Counting the levels of a sum of two powers

In the continuum in three dimensions, H = −∇² + V(r) (ħ = 1, mass ½), with V(r) = r³ + √r. For E = 30, 20 and 14, limit the number N(ℓ) of levels below E with angular momentum ℓ, and the total Σ(2ℓ + 1)N(ℓ).

Limits and their constants are rounded outwards to the digits shown (lower ones down, upper ones up), before being turned into whole counts. The tables' limits and the percentages come from the printed numbers.

In t = ln r, N(ℓ) counts the levels of −d²/dt² − q below −λ², where λ = ℓ + ½ and q = r²(E − V). At E = 30, q = 30r² − r^(5/2) − r⁵, which peaks at r ≈ 2.2 and vanishes at 3.05. As q ≤ 86.63 ≤ 9.5², only ℓ ≤ 8 can count (Hardy). Each nodal interval needs its own share of ∫q₊^p dt, where q₊ = max(q, 0) (Bargmann for p = 1, otherwise Glaser–Martin–Grosse–Thirring):
∫q₊ dt ≈ 80.253, times 1/2, gives N ≤ 40.13/λ
∫q₊² dt ≈ 4573.0, times 3/16, gives N ≤ 857.44/λ³
∫q₊⁴ dt ≈ 2.3345×10⁷, times 945/8192, gives N ≤ 2693000/λ⁷
∫√q₊ dt ≈ 13.797, times 2/π, gives N ≤ 8.79, as V is monotonic (Calogero–Cohn)
Solvable wells in t, with y ∝ r^b, give both limits. Morse's c + A(2y − y²) has ⌈(√A − √(λ² − c))/|b| − ½⌉ levels. A negative count means none. Interval arithmetic proves:
(a) Aimed at ℓ = 0, y = (r/2.2)^(5/2) allows q ≥ 86(2y − y²), so N ≥ ⌈3.209 − 2λ/5⌉.
(b) Aimed at ℓ = 0, y = (r/2.2)² allows q ≤ 88(2y − y²), so N ≤ ⌈4.191 − λ/2⌉.
The table has the three integral limits that depend on λ, which are to be rounded down, and the lettered ones, which are to be rounded up. Then come the range that all the limits prove, Calogero and Cohn's included, and the true N from a validated node count.
ℓ | p=1 | p=2 | p=4 | (a) | (b) | proved | N
0 | 80.3 | 6860 | 345000000 | 3.009 | 3.95 | 4 | 4
1 | 26.8 | 255 | 158000 | 2.60 | 3.45 | 3–4 | 4
2 | 16.1 | 54.9 | 4420 | 2.20 | 2.95 | 3 | 3
3 | 11.5 | 19.999 | 419 | 1.80 | 2.45 | 2–3 | 3
4 | 8.92 | 9.41 | 72.1 | 1.40 | 1.95 | 2 | 2
5 | 7.30 | 5.16 | 17.7 | 1.009 | 1.45 | 2 | 2
6 | 6.18 | 3.13 | 5.50 | 0.60 | 0.95 | 1 | 1
7 | 5.36 | 2.04 | 2.02 | 0.20 | 0.45 | 1 | 1
8 | 4.73 | 1.40 | 0.85 | −0.20 | −0.05 | 0 | 0
The total, 120, is bracketed by 4 + 9 + 15 + 14 + 18 + 22 + 13 + 15 = 110 and 4 + 12 + 15 + 21 + 18 + 22 + 13 + 15 = 120. For ℓ ≤ 8, Bargmann alone allows 685, and all the integrals 324. Numerically, as λ rises from ½, N drops at λ ≈ 1.80, 3.88, 6.01 and 8.20. These have Σλ ≈ 19.89 and Σλ³ ≈ 832.7, which are 50% and 97% of their Lieb–Thirring limits, 40.13 and 857.44.

At E = 20, q = 20r² − r^(5/2) − r⁵, which peaks at r ≈ 1.9 and vanishes at 2.64. As q ≤ 42.56 ≤ 7.5², only ℓ ≤ 6 can count. The integrals are about 39.519, 1106.1, 1362400 and 9.6923, so N ≤ 19.76/λ, 207.4/λ³, 157200/λ⁷ and 6.18.
(a) Aimed at ℓ = 0, y = (r/1.9)^(5/2) allows q ≥ 42(2y − y²), so N ≥ ⌈2.092 − 2λ/5⌉.
(b) Aimed at ℓ = 0, y = (r/1.9)² allows q ≤ 44(2y − y²), so N ≤ ⌈2.817 − λ/2⌉.
ℓ | p=1 | p=2 | p=4 | (a) | (b) | proved | N
0 | 39.6 | 1660 | 20200000 | 1.89 | 2.57 | 2–3 | 3
1 | 13.2 | 61.5 | 9210 | 1.49 | 2.07 | 2–3 | 2
2 | 7.91 | 13.3 | 258 | 1.09 | 1.57 | 2 | 2
3 | 5.65 | 4.84 | 24.5 | 0.69 | 1.07 | 1–2 | 1
4 | 4.40 | 2.28 | 4.21 | 0.29 | 0.57 | 1 | 1
5 | 3.60 | 1.25 | 1.04 | −0.11 | 0.07 | 0–1 | 0
6 | 3.04 | 0.76 | 0.33 | −0.51 | −0.43 | 0 | 0
The total, 35, is bracketed by 2 + 6 + 10 + 7 + 9 = 34 and 3 + 9 + 10 + 14 + 9 + 11 = 56.

At E = 14, q = 14r² − r^(5/2) − r⁵, which peaks at r ≈ 1.7 and vanishes at 2.32. As q ≤ 22.5 ≤ 5.5², only ℓ ≤ 4 can count. The integrals are about 20.955, 310.06, 106720 and 7.0674, so N ≤ 10.48/λ, 58.14/λ³, 12320/λ⁷ and 4.50.
(a) Aimed at ℓ = 0, y = (r/1.7)^(5/2) allows q ≥ 22(2y − y²), so N ≥ ⌈1.376 − 2λ/5⌉.
(b) Aimed at ℓ = 0, y = (r/1.7)² allows q ≤ 23(2y − y²), so N ≤ ⌈1.898 − λ/2⌉.
ℓ | p=1 | p=2 | p=4 | (a) | (b) | proved | N
0 | 20.96 | 466 | 1580000 | 1.17 | 1.65 | 2 | 2
1 | 6.99 | 17.3 | 722 | 0.77 | 1.15 | 1–2 | 2
2 | 4.20 | 3.73 | 20.2 | 0.37 | 0.65 | 1 | 1
3 | 2.995 | 1.36 | 1.92 | −0.03 | 0.15 | 0–1 | 1
4 | 2.33 | 0.64 | 0.33 | −0.43 | −0.35 | 0 | 0
The total, 20, is bracketed by 2 + 3 + 5 = 10 and 2 + 6 + 5 + 7 = 20.